Sharing out the kinetic energy in H₇⁶⁺ as a piece of the body-centred cubic lattice

Nuclei 1–7, each of charge 1, are fixed at (0,2,2), (1,1,1), (2,0,0), (2,0,2), (2,2,2), (3,1,1) and (4,2,2), in units of 0.6/√3. An electron in ℝ³, at distances r₁, …, r₇ from them, has H = −½Δ − 1/r₁ − … − 1/r₇ in atomic units. How well do fragments of fewer than 7 nuclei bound its ground energy E from below?

Bounds are rounded outwards (lower ones down, upper ones up). Gaps, and the percentages of them closed, come from the printed bounds.

The point group Cs makes the sites within {1,7} and {2,6} equivalent. The distances are
site | to 1 | to 2 | to 3 | to 4 | to 5 | to 6 | to 7
1 | 0 | 0.6 | 1.2 | 0.980 | 0.693 | 1.15 | 1.39
2 | 0.6 | 0 | 0.6 | 0.6 | 0.6 | 0.693 | 1.15
3 | 1.2 | 0.6 | 0 | 0.693 | 0.980 | 0.6 | 1.2
4 | 0.980 | 0.6 | 0.693 | 0 | 0.693 | 0.6 | 0.980
5 | 0.693 | 0.6 | 0.980 | 0.693 | 0 | 0.6 | 0.693

If H is an average of Hamiltonians with charges on fewer sites, E is at least the average of their ground energies, since H's ground state is a trial state for each of these fragments. If each fragment's weight is shared among its images under Cs, it's enough to match the total charges 2 on {1,7}, 2 on {2,6}, 1 on {3}, 1 on {4} and 1 on {5}. Single atoms do best with charge 7 each and the weights 2/7, 2/7, 1/7, 1/7 and 1/7, which gives E ≥ −24.5. For more sites, a search with linear programs picks weights, and charges in steps of 0.5. Beyond pairs it skips some sets of sites, favouring the most spread out. Pairs are certified in spheroidal coordinates, larger fragments by Birman–Schwinger.

With nearest-neighbour pairs:
−½Δ − 5/r₁ − 2/r₂ (sites 0.6 apart) ≥ −15.94, weight 2/5
−½Δ − 2/r₂ − 5/r₃ (sites 0.6 apart) ≥ −15.94, weight 1/5
−½Δ − 2/r₂ − 5/r₄ (sites 0.6 apart) ≥ −15.94, weight 1/5
−½Δ − 2/r₂ − 5/r₅ (sites 0.6 apart) ≥ −15.94, weight 1/5
The charges add up: (2/5)(5) = 2 on {1,7}; (2/5)(2) + (1/5)(2) + (1/5)(2) + (1/5)(2) = 2 on {2,6}; (1/5)(5) = 1 on {3}; (1/5)(5) = 1 on {4}; (1/5)(5) = 1 on {5}. So E ≥ −(2/5)(15.94) − (1/5)(15.94) − (1/5)(15.94) − (1/5)(15.94) ≥ −15.94.

With all pairs:
−½Δ − 3.5/r₁ − 3.5/r₄ (sites 0.980 apart) ≥ −10.48, weight 2/7
−½Δ − 3.5/r₁ − 3.5/r₆ (sites 1.15 apart) ≥ −9.73, weight 2/7
−½Δ − 3.5/r₂ − 3.5/r₆ (sites 0.693 apart) ≥ −12.36, weight 1/7
−½Δ − 3.5/r₃ − 3.5/r₅ (sites 0.980 apart) ≥ −10.48, weight 2/7
The charges add up: (2/7)(3.5) + (2/7)(3.5) = 2 on {1,7}; (2/7)(3.5) + (1/7)(7) = 2 on {2,6}; (2/7)(3.5) = 1 on {3}; (2/7)(3.5) = 1 on {4}; (2/7)(3.5) = 1 on {5}. So E ≥ −(2/7)(10.48) − (2/7)(9.73) − (1/7)(12.36) − (2/7)(10.48) ≥ −10.54.

With triples:
−½Δ − 2/r₁ − 2/r₂ − 3/r₆ (sites 0.6, 1.15, 0.693 apart) ≥ −9.93, weight 23/227
−½Δ − 1.5/r₁ − 2.5/r₃ − 2.5/r₅ (sites 1.2, 0.693, 0.980 apart) ≥ −8.20, weight 50/227
−½Δ − 1.5/r₁ − 3/r₃ − 3/r₅ ≥ −10.19, weight 34/227
−½Δ − 3/r₁ − 2/r₄ − 2.5/r₆ (sites 0.980, 1.15, 0.6 apart) ≥ −9.94, weight 94/227
−½Δ − 2/r₂ − 1.5/r₄ − 2/r₆ (sites 0.6, 0.693, 0.6 apart) ≥ −7.90, weight 26/227
The charges add up: (23/227)(2) + (50/227)(1.5) + (34/227)(1.5) + (94/227)(3) = 2 on {1,7}; (23/227)(5) + (94/227)(2.5) + (26/227)(4) = 2 on {2,6}; (50/227)(2.5) + (34/227)(3) = 1 on {3}; (94/227)(2) + (26/227)(1.5) = 1 on {4}; (50/227)(2.5) + (34/227)(3) = 1 on {5}. So E ≥ −(23/227)(9.93) − (50/227)(8.20) − (34/227)(10.19) − (94/227)(9.94) − (26/227)(7.90) ≥ −9.36.

With quadruples:
−½Δ − 2/r₁ − 1.5/r₂ − 1/r₄ − 2.5/r₆ (sites 0.6, 0.980, 1.15, 0.6, 0.693, 0.6 apart) ≥ −9.44, weight 1/4
−½Δ − 1/r₁ − 2/r₂ − 2/r₆ − 1/r₇ (sites 0.6, 1.15, 1.39, 0.693, 1.15, 0.6 apart) ≥ −7.60, weight 1/8
−½Δ − 2/r₁ − 2/r₂ − 2/r₆ − 2/r₇ ≥ −10.26, weight 1/8
−½Δ − 1.5/r₁ − 2/r₃ − 1.5/r₄ − 2/r₅ (sites 1.2, 0.980, 0.693, 0.693, 0.980, 0.693 apart) ≥ −8.82, weight 1/2
The charges add up: (1/4)(2) + (1/8)(2) + (1/8)(4) + (1/2)(1.5) = 2 on {1,7}; (1/4)(4) + (1/8)(4) + (1/8)(4) = 2 on {2,6}; (1/2)(2) = 1 on {3}; (1/4)(1) + (1/2)(1.5) = 1 on {4}; (1/2)(2) = 1 on {5}. So E ≥ −(1/4)(9.44) − (1/8)(7.60) − (1/8)(10.26) − (1/2)(8.82) ≥ −9.01.

All 7 nuclei together, with 9 Sturmian shells each, give −8.6019 ≤ E ≤ −8.5960 in 2.2 s. Gaps are measured from −8.5960.
fragments | site sets tried | lower | gap/(−E) | previous gap closed | added time
atoms | 5 | −24.5 | 185% | – | –
nearest-neighbour pairs | 4 | −15.94 | 85% | 54% | 0.6 s
all pairs | 13 | −10.54 | 23% | 74% | 0.6 s
triples | 12 | −9.36 | 8.9% | 61% | 16 s
quadruples | 9 | −9.01 | 4.8% | 46% | 32 s

By weight, the chosen pairs are 0.988 apart, against 0.824 over all 21 pairs. Searching again without one pair and its equivalents takes −10.54 to −10.81 for {3,5}, −10.81 for {1,6}, −10.58 for {1,4} and −10.55 for {2,6}. The pair bound lets each fragment choose its own state, with these uncertified moments:
state | ⟨−½Δ⟩ | ⟨1/r⟩ at 1,7 | ⟨1/r⟩ at 2,6 | ⟨1/r⟩ at 3 | ⟨1/r⟩ at 4 | ⟨1/r⟩ at 5
{1,4}, charges 3.5, 3.5 | 5.54 | 2.29 | – | – | 2.29 | –
{1,6}, charges 3.5, 3.5 | 5.36 | 2.16 | 2.16 | – | – | –
{2,6}, charges 3.5, 3.5 | 6.51 | – | 2.69 | – | – | –
{3,5}, charges 3.5, 3.5 | 5.54 | – | – | 2.29 | – | 2.29
all 7 | 2.9 | 1.25 | 1.92 | 1.53 | 1.80 | 1.87
On average they pay 5.63 of kinetic energy for 16.2 of attraction, where the real state pays 2.9 for 11.5.